A moment bootstrap for the Kondo lattice model on the honeycomb lattice at n = 1

Spin-½ electrons move on an infinite two-dimensional lattice with sites A and B in each cell. Each site i also has a localized spin ½, labelled i′. Each cell's bonds, with the far end's cell offset in brackets, are A–B, B–A(1,0), B–A(0,1). Each site has three bonds.

  H = −Σ_bonds t T_ij + Σ_sites J_K S_i·S_i′,

with T_ij = Σ_σ (c†_iσ c_jσ + h.c.), q_i = n_i − 1 and S_i the spin at i. Here t = 1 and J_K = 1.5. There is n = 1 electron per site, and e is the ground-state energy per site. Which families of operators raise the lower bound on e most?

Bounds on e are rounded outwards (lower ones down, upper ones up). Gaps and percentages come from the rounded bounds.

For any operators O_a, the matrix ⟨O_a† O_b⟩ is positive semidefinite. The expectation values (moments) of a ground state averaged over the symmetries of H, particle–hole included, obey this. So the least energy of all symmetric moments that do, and that have the given density, is a lower bound, which a sum of squares certifies. Sites are named by position, so B10 is site B of cell (1,0). The equation of motion
  [c↑(A11), H] = −[c↑(B01) + c↑(B10) + c↑(B11)] + 0.75(S(A11′)·σ c(A11))↑
suggests which O to try, with σ the Pauli matrices.

Positive density matrices on single bonds, kept throughout, give e ≥ −3.0915. At that optimum the amplitudes g = ⟨c†_i↑ c_j↑⟩ around the unprimed orbital of a site have Σg² = 3 × 0.4807² ≈ 0.693, above Pauli's limit ⟨n↑⟩(1 − ⟨n↑⟩) = 0.500 × 0.500 ≈ 0.250. Operators are taken from windows: those of radius 0 to 2, counted in bonds, around the sites B00 A01 B01 A10 B10 A11 hold 6, 12 and 24 sites. Taking as O every c_i and c†_i in the largest window gives −2.4531. That optimum has Σg² = 3 × 0.267² ≈ 0.214. The orbital is empty, spin up, spin down or doubly occupied with probabilities 0.0936, 0.4064, 0.4064 and 0.0936, for which Cauchy–Schwarz allows 0.4064(√0.0936 + √0.0936)² ≈ 0.152, so no state has these moments. Adding b_iσ = (2n_i,−σ − 1)c_iσ and S_i′ c_i gives −1.8643. With windows of radius 0, 1 and 2 this bound is −2.1871, −1.8790 and −1.8643.

Upper bounds come from trial states. Uncorrelated sites, filled at random so as to minimize just the on-site terms, have energy −1.125. A Fermi sea among frozen local spins (hardly any net spin) gives e ≤ −1.6310. Separate strips holding 13/15 of the bonds, in matrix-product states of bond dimension 120, give e ≤ −1.6870. A gap is the distance from a lower bound to −1.6870, relative to the energy −1.125 + 1.6870 = 0.5620 gained over the uncorrelated sites.

Each round now tries every remaining family and keeps the best. One-site operators fill the window of radius 2, and the others that of radius 1, which has 12 bonds. Here a pair i, j is a bond; a triple i, j, k is any three connected sites; l is two bonds from i. Adjoints and all spin components are included, and an index may be primed. The 3-site ρ is the density matrix of the sites A00 B00 A01. A ground state also has ⟨[H, O]⟩ = 0, which is tried for number-conserving O of low degree whose equation needs no new moments. Trials above a size limit were skipped. Each entry is the rise of the rounded lower bound, in percent of the distance 0.1773 from −1.8643 to the upper bound, and 0 stands for anything under 0.05.
family | new moments at first | round 1 | round 2 | round 3 | round 4 | round 5
{n_i, n_i², S_i S_i′, S_i, c†_i c_j} | 172 | 0 | 0.1 | 0.1 | 0.2 | not tried
{c_i c_i, c_i c_j} | 26 | 0 | 0 | 0 | 0 | 0
q_i c_j | 45 | 0 | 1.0 | 0.2 | 0.2 | 0.2
S_i c_j | 163 | 8.1 | kept | kept | kept | kept
c†_i c_j c_j | 45 | 0 | 0.8 | 0.1 | 0.2 | 0.2
S_i S_j | 202 | 0 | 1.6 | 0.2 | 0 | not tried
q_i q_j | 8 | 0 | 0 | 0 | 0 | 0
S_i b_j | 163 | 1.7 | 2.1 | 0.8 | 1.3 | kept
q_i b_j | 45 | 0 | 0.1 | 0.1 | 0.1 | 0
c†_i c_j c_k | 369 | 0 | 1.6 | not tried | not tried | not tried
S_i c_l | 322 | 0.5 | 8.5 | kept | kept | kept
3-site ρ | 387 | 0.2 | 3.7 | 2.1 | kept | kept
⟨[H, O]⟩ = 0 | 0 | 0 | 0 | 0.2 | 0.1 | 0
Once S_i c_j is in, the gain from S_i c_l grows from 0.5% to 8.5%. Once S_i c_j is in, the gain from 3-site ρ grows from 0.2% to 3.7%. Most of what S_i S_j offered in round 2 is also supplied by S_i c_l.

In the ladder each row adds to those above it. The last columns are some uncertified means at one optimum. Sums and limits use their unrounded values.
added | moments | largest matrix | seconds for this solve alone | lower bound | gap | S_i·S_i′ | T_ij | Σg² | its Cauchy–Schwarz limit
bonds only | 25 | 10 | <0.1 | −3.0915 | 250% | −0.138 | 1.923 | 0.693 | 0.249
c_i | 32 | 24 | <0.1 | −2.4531 | 136% | −0.567 | 1.068 | 0.214 | 0.152
{b_i, S_i′ c_i} | 74 | 72 | <0.1 | −1.8643 | 32% | −0.400 | 0.843 | 0.133 | 0.207
S_i c_j | 237 | 120 | 0.5 | −1.8500 | 29% | −0.369 | 0.864 | 0.140 | 0.222
S_i c_l | 683 | 192 | 4 | −1.8350 | 26% | −0.364 | 0.860 | 0.139 | 0.223
3-site ρ | 1050 | 192 | 8 | −1.8313 | 26% | −0.363 | 0.857 | 0.138 | 0.223
S_i b_j | 1456 | 240 | 10 | −1.8290 | 25% | −0.358 | 0.861 | 0.139 | 0.226
c†_i c_j c_j | 1586 | 264 | 16 | −1.8286 | 25% | −0.358 | 0.862 | 0.139 | 0.226
A spin with three neighbours has Σ_j S_i·S_j ≥ −1.25. In the row 'bonds only', the unprimed orbital of a site holds a spin with probability 0.534, which allows −0.668, yet the sum is −1.086. The later rows respect this to 0.01 on that orbital.

From the bound −1.8286 after round 5, leaving out {b_i, S_i′ c_i} costs 0.2125; c_i costs 0.0912; S_i c_j costs 0.0222; S_i c_l costs 0.0103; 3-site ρ costs 0.0047; S_i b_j costs 0.0023; c†_i c_j c_j costs 0.0004.

The gap 0.1416 of the best bound splits among the terms of H by the difference of their uncertified means:
term | coefficient per site | mean in the bound | in the best trial state | part of the gap
S_i·S_i′ | 1.5 | −0.35752 | −0.42740 | −0.1048
T_ij | −1.5 | 0.86150 | 0.69733 | 0.2463
These approximate parts add up to 0.1415.

Result: −1.8286 ≤ e ≤ −1.6870, a gap of 25%. The best mean-field energy found, −1.6310, is too high by 0.0560 to 0.1976.